11 repelling beads joined by 12 springs

Classical beads a to k move in a plane. Each of the springs ab, bc, cd, ch, ck, de, ef, fg, fi, fk, gh, ij has the energy r²/2, and each of the 55 pairs of beads adds 1/r³, r being their distance. Springs can cross. Enclose the lowest energy E₀.

Bounds are rounded outwards (lower ones down, upper ones up), the best c down, and energies in other dimensions up. Unless stated otherwise, gaps come from the printed bounds.

For any w > 0, 1/r³ ≥ m(w) − wr²/2 with m = (5/2)(w/3)^(3/5), and equality at w = 3/r⁵. Giving each pair a weight w leaves Σ m(w) plus a quadratic form in the positions, with the matrix Ω = L − L(w), where L is the springs' graph Laplacian and L(w) that of the weights. So Ω ⪰ 0 proves E₀ ≥ Σ m(w).

Equal weights. The degrees are 1, 2, 4, 2, 2, 4, 2, 2, 2, 1, 2, and det(λ − L) = λ(λ − 1)(λ − 3)(λ⁴ − 10λ³ + 31λ² − 33λ + 7)(λ⁴ − 10λ³ + 31λ² − 35λ + 11). Its lowest nonzero root, 0.2787, must cover the eigenvalue 11w of L(w), so w = 0.02533 (rounded down) and E₀ ≥ 7.83.

Paths. There are 12, 19, 14, 7, 2, 1 pairs at graph distances D = 1, 2, 3, 4, 5, 6. Try w = c/D⁵. By Cauchy–Schwarz a pair's r² is at most D times the sum of r² along a shortest path, so it loads each spring there by c/D⁴, shared equally among such paths. The loads, divided by c, are
bc fi: 1 + 4/16 + 6/81 + 4/256 + 2/625 + 1/1296 = 1.3437
ck fk: 1 + 4/16 + 3/81 + 3/256 + 2/625 + 1/1296 = 1.3027
cd ch ef fg: 1 + 4/16 + 3/81 + 1/256 = 1.2909
de gh: 1 + 2/16 + 3/81 + 2/256 = 1.1698
ab ij: 1 + 1/16 + 3/81 + 3/256 + 1/625 + 1/1296 = 1.1136
Loads up to 1 keep Ω ⪰ 0, so c ≈ 0.7442. The unrounded c gives m ≈ 1.0832, 0.1354, 0.0401, 0.0169, 0.0087, 0.0050 and E₀ ≥ 16.27. Testing Ω directly allows c = 0.8163, for 17.20.

Free weights. E is convex in the Gram matrix of the beads, so its minimum in 10 dimensions is easy to find, and its unrounded distances give the best w, here rounded down.
pairs | D | r | w | m | r in 2D
ab ij | 1 | 1.275 | 0.89 | 1.2059 | 1.27
bc fi | 1 | 1.354 | 0.658 | 1.0060 | 1.34
cd ch ef fg | 1 | 1.371 | 0.619 | 0.9698 | 1.46
ck fk | 1 | 1.371 | 0.619 | 0.9698 | 1.25
de gh | 1 | 1.313 | 0.768 | 1.1038 | 1.39
ac fj | 2 | 2.629 | 0.0238 | 0.1373 | 2.62
bd bh ei gi | 2 | 2.320 | 0.0445 | 0.1998 | 2.33
bk ik | 2 | 2.426 | 0.0357 | 0.1751 | 2.59
ce cg df fh | 2 | 2.181 | 0.0608 | 0.2410 | 2.36
cf | 2 | 2.190 | 0.0595 | 0.2379 | 2.50
dh eg | 2 | 2.226 | 0.0548 | 0.2264 | 2.69
dk ek gk hk | 2 | 1.976 | 0.0996 | 0.3241 | 1.51
ad ah ej gj | 3 | 3.468 | 0.00598 | 0.0599 | 3.45
ak jk | 3 | 3.610 | 0.00489 | 0.0531 | 3.87
be bg di hi | 3 | 3.414 | 0.00646 | 0.0628 | 3.55
bf ci | 3 | 3.506 | 0.00566 | 0.0580 | 3.84
dg eh | 3 | 2.585 | 0.026 | 0.1448 | 3.03
ae ag dj hj | 4 | 4.637 | 0.00139 | 0.0250 | 4.75
af cj | 4 | 4.767 | 0.00121 | 0.0230 | 5.11
bi | 4 | 4.777 | 0.0012 | 0.0229 | 5.18
ai bj | 5 | 6.009 | 0.000382 | 0.0115 | 6.46
aj | 6 | 7.218 | 0.000153 | 0.0066 | 7.73
Ω has the diagonal 0.065, 0.307, 1.273, 0.313, 0.313, 1.273, 0.313, 0.313, 0.307, 0.065, 0.282, and exact elimination finds only the positive pivots 0.06, 0.120, 0.509, 0.169, 0.07, 0.08, 0.1, 0.002, 0.02, 0.001. So E₀ ≥ 18.02. Weights of 14 digits (0.01 s) give 18.03, and with the best of 150 descents in 2D,
18.03 ≤ E₀ ≤ 18.58.

Relative to the upper bound, the gap is 58% with equal weights, 12% with paths, 7.4% with the best c and 3.0% with free weights. The relaxed optimum spans 3 dimensions (numerically), with Σx² = 41.6, 4.96, 3.96 along its principal axes. The trial has Σx² = 48.4, 7.24. Of the gap, from unrounded values, 1.3% is the quadratic form Ω, and the tangents lose 98.7%, led by the rows of dk (57.6%), ck (9.7%) and dh (8.6%). The best energies found in 1D (47.90) and in 3D (18.04) obey the same bound.